Intermediate Hamiltonians for the sech well

In the continuum in three dimensions, H = −∇² + V(r) (ħ = 1, mass ½), with V(r) = −120 sech(r). Bound the lowest level E with ℓ = 2 and with ℓ = 3, by splitting off a solvable Coulomb Hamiltonian H₀ and projecting the rest on N functions. Errors, in brackets, are relative to the binding energy.

Bounds are rounded outwards (lower ones down, upper ones up), and the Sturmians' κ and Z in the safe direction. Errors come from the printed numbers.

Write H = H₀ + W with W > 0. By Cauchy–Schwarz, W ≥ Σ|i⟩(B⁻¹)ᵢⱼ⟨j| for any N functions, where Bᵢⱼ = ⟨i|1/W|j⟩. Bazley takes H₀'s lowest eigenstates, so the levels are bounded below by those of an N×N matrix, but capped at the first level of H₀ that is left out. Ritz's upper bound uses ⟨i|W|j⟩ in place of B⁻¹. Integrals and eigenvalues are enclosed in interval arithmetic, and errors are measured from the middle of a validated node count's interval. The tables give that matrix's lowest eigenvalue (the lower end of its enclosure), the cap, and the resulting bounds.

For ℓ = 2, −72.1320474 < E < −72.1320473, and the next level is between −51.564 and −51.563. The base potential −84/r leaves W = 84/r − 120 sech(r). H₀'s levels begin −196, −441/4 and −70.56, and its first two reduced radial functions are r³e^(−14r) and (1 − 7r/2)r³e^(−21r/2). In the first, ⟨1/W⟩ ≈ 0.00509412, whose inverse 196.305 replaces ⟨W⟩ ≈ 276.094. For N = 2, with normalized functions, B ≈ [[0.00509412, −0.00341443], [−0.00341443, 0.0230480]] and B⁻¹ ≈ [[217.946, 32.2875], [32.2875, 48.1709]].
N | matrix's lowest | cap | lower | Ritz | lower, next level
1 | 0.30 | −441/4 | −110.3 (53%) | 81 (212%) | −110.3 (114%)
2 | −73.053 | −70.56 | −73.06 (1.3%) | −58.6 (19%) | −70.6 (37%)
3 | −72.1905 | −49 | −72.191 (0.082%) | −72.120 (0.017%) | −55.0 (6.7%)
4 | −72.1488 | −36 | −72.149 (0.024%) | −72.1244 (0.011%) | −53.0 (2.8%)
6 | −72.1455 | −196/9 | −72.146 (0.019%) | −72.1274 (0.0064%) | −51.74 (0.34%)
The cap sets the lower bound on E at N = 1.

The deeper base −150/r, tuned for N = 6, has the levels −625, −5625/16 and −225. In its lowest state, ⟨1/W⟩ ≈ 0.001070247, whose inverse 934.364 replaces ⟨W⟩ ≈ 1131.32. For N = 2, with normalized functions, B ≈ [[0.0010702468, −0.00041053046], [−0.00041053046, 0.0024748727]] and B⁻¹ ≈ [[997.8564, 165.5238], [165.5238, 431.5182]].
N | matrix's lowest | cap | lower | Ritz | lower, next level
1 | 309.4 | −5625/16 | −352 (388%) | 507 (803%) | −352 (583%)
2 | 5.40 | −225 | −225 (212%) | 36 (150%) | −225 (336%)
3 | −57.35 | −625/4 | −156.3 (117%) | −49.5 (31%) | −157 (204%)
4 | −71.01 | −5625/49 | −114.8 (59%) | −69.7 (3.4%) | −114.8 (123%)
6 | −72.13205143 | −625/9 | −72.1320515 (5.8×10⁻⁶%) | −72.1320385 (0.000012%) | −69.5 (35%)
The cap sets the lower bound on E at N = 1, 2, 3 and 4.

Bound Coulomb states are not complete, but the Sturmians Sₙ, which are r³ e^(−κr) times Laguerre polynomials orthonormal in the weight 1/r, are. With a base −Z/r, they make H₀ + κ² diagonal, with entries 2κ(n + 3) − Z for n = 0, 1, …. Projecting W on Sₙ/r then proves E ≥ −κ² if that diagonal plus B⁻¹ is positive, and no omitted entry is negative. Any Z ≥ 80 keeps W positive, and Z is taken about as large as the omitted entries allow. The Ritz column uses its own κ, at which −κ² is its result. For N = 1, κ = 10.5 and Z = 84 give the entries −21 and 0, and B⁻¹ ≈ 48.3013 lifts the first to 27. For N = 2, κ = 8.511 and Z = 85.1 give the entries −34.034, −17.012 and 0.01. Then B ≈ [[0.02419972, −0.01006576], [−0.01006576, 0.03918797]], and the sum [[12.2318, 11.8838], [11.8838, 11.5585]] has determinant 0.16.
N | κ | Z | lower | Sturmian Ritz | time
1 | 10.5 | 84 | −110.3 (53%) | −53.1 (26%) | 80 ms
2 | 8.511 | 85.1 | −72.44 (0.43%) | −67.7 (6.1%) | 0.2 s
3 | 8.4945 | 101 | −72.157 (0.035%) | −71.79 (0.47%) | 0.4 s
4 | 8.49322 | 118 | −72.1348 (0.0038%) | −72.110 (0.031%) | 0.5 s
6 | 8.4930605 | 152 | −72.132077 (0.000041%) | −72.13152 (0.00073%) | 1 s
From below, these Sturmians don't beat the best result with six bound states.

For ℓ = 3, −60.2870963 < E < −60.2870962, and the next level is between −41.878 and −41.877. With the base −84/r, H₀'s levels begin −441/4, −70.56 and −49, and its first two reduced radial functions are r⁴e^(−21r/2) and (1 − 21r/10)r⁴e^(−42r/5). In the first, ⟨1/W⟩ ≈ 0.0148652, whose inverse 67.2712 replaces ⟨W⟩ ≈ 111.429. For N = 2, with normalized functions, B ≈ [[0.01486521, −0.01481585], [−0.01481585, 0.08235587]] and B⁻¹ ≈ [[81.9683, 14.7461], [14.7461, 14.7953]].
N | matrix's lowest | cap | lower | Ritz | lower, next level
1 | −42.98 | −70.56 | −70.6 (17%) | 1.2 (102%) | −70.6 (69%)
2 | −62.18 | −49 | −62.2 (3.2%) | −57.9 (4.0%) | −49.0 (17%)
3 | −61.194 | −36 | −61.20 (1.5%) | −59.81 (0.79%) | −43.3 (3.4%)
4 | −60.704 | −441/16 | −60.71 (0.70%) | −60.11 (0.29%) | −43.3 (3.4%)
6 | −60.440 | −17.64 | −60.44 (0.25%) | −60.236 (0.085%) | −42.80 (2.2%)
The cap sets the lower bound on E at N = 1.

The deeper base −130/r, tuned for N = 6, has the levels −4225/16, −169 and −4225/36. In its lowest state, ⟨1/W⟩ ≈ 0.00294040, whose inverse 340.090 replaces ⟨W⟩ ≈ 412.988. For N = 2, with normalized functions, B ≈ [[0.002940396, −0.001246630], [−0.001246630, 0.006667344]] and B⁻¹ ≈ [[369.371, 69.0633], [69.0633, 162.898]].
N | matrix's lowest | cap | lower | Ritz | lower, next level
1 | 76.0 | −169 | −169 (180%) | 149 (347%) | −169 (304%)
2 | −39.13 | −4225/36 | −117.4 (95%) | −24.7 (59%) | −117.4 (180%)
3 | −59.02 | −4225/49 | −86.3 (43%) | −56.9 (5.6%) | −86.3 (106%)
4 | −60.28583 | −4225/64 | −66.1 (9.6%) | −60.271 (0.027%) | −66.1 (58%)
6 | −60.2871895 | −42.25 | −60.287190 (0.00016%) | −60.28686 (0.00039%) | −42.25 (0.89%)
The cap sets the lower bound on E at N = 1, 2, 3 and 4.

With Sturmians, the entries are 2κ(n + 4) − Z. For N = 1, κ = 8.4 and Z = 84 give the entries −16.8 and 0, and B⁻¹ ≈ 27.8588 lifts the first to 11. For N = 2, κ = 7.7686 and Z = 93.2 give the entries −31.0512, −15.514 and 0.0232. Then B ≈ [[0.027732911, −0.010829310], [−0.010829310, 0.038221401]], and the sum [[9.492686, 11.48734], [11.48734, 13.90407]] has determinant 0.028.
N | κ | Z | lower | Sturmian Ritz | time
1 | 8.4 | 84 | −70.6 (17%) | −49.0 (19%) | 0.1 s
2 | 7.7686 | 93.2 | −60.352 (0.11%) | −58.7 (2.6%) | 0.3 s
3 | 7.7656 | 108 | −60.305 (0.030%) | −60.240 (0.078%) | 0.6 s
4 | 7.764533 | 124 | −60.28798 (0.0015%) | −60.245 (0.070%) | 0.8 s
6 | 7.7644784 | 155 | −60.287125 (0.000048%) | −60.28614 (0.0016%) | 1.2 s
From below, six Sturmians beat the best result with six bound states.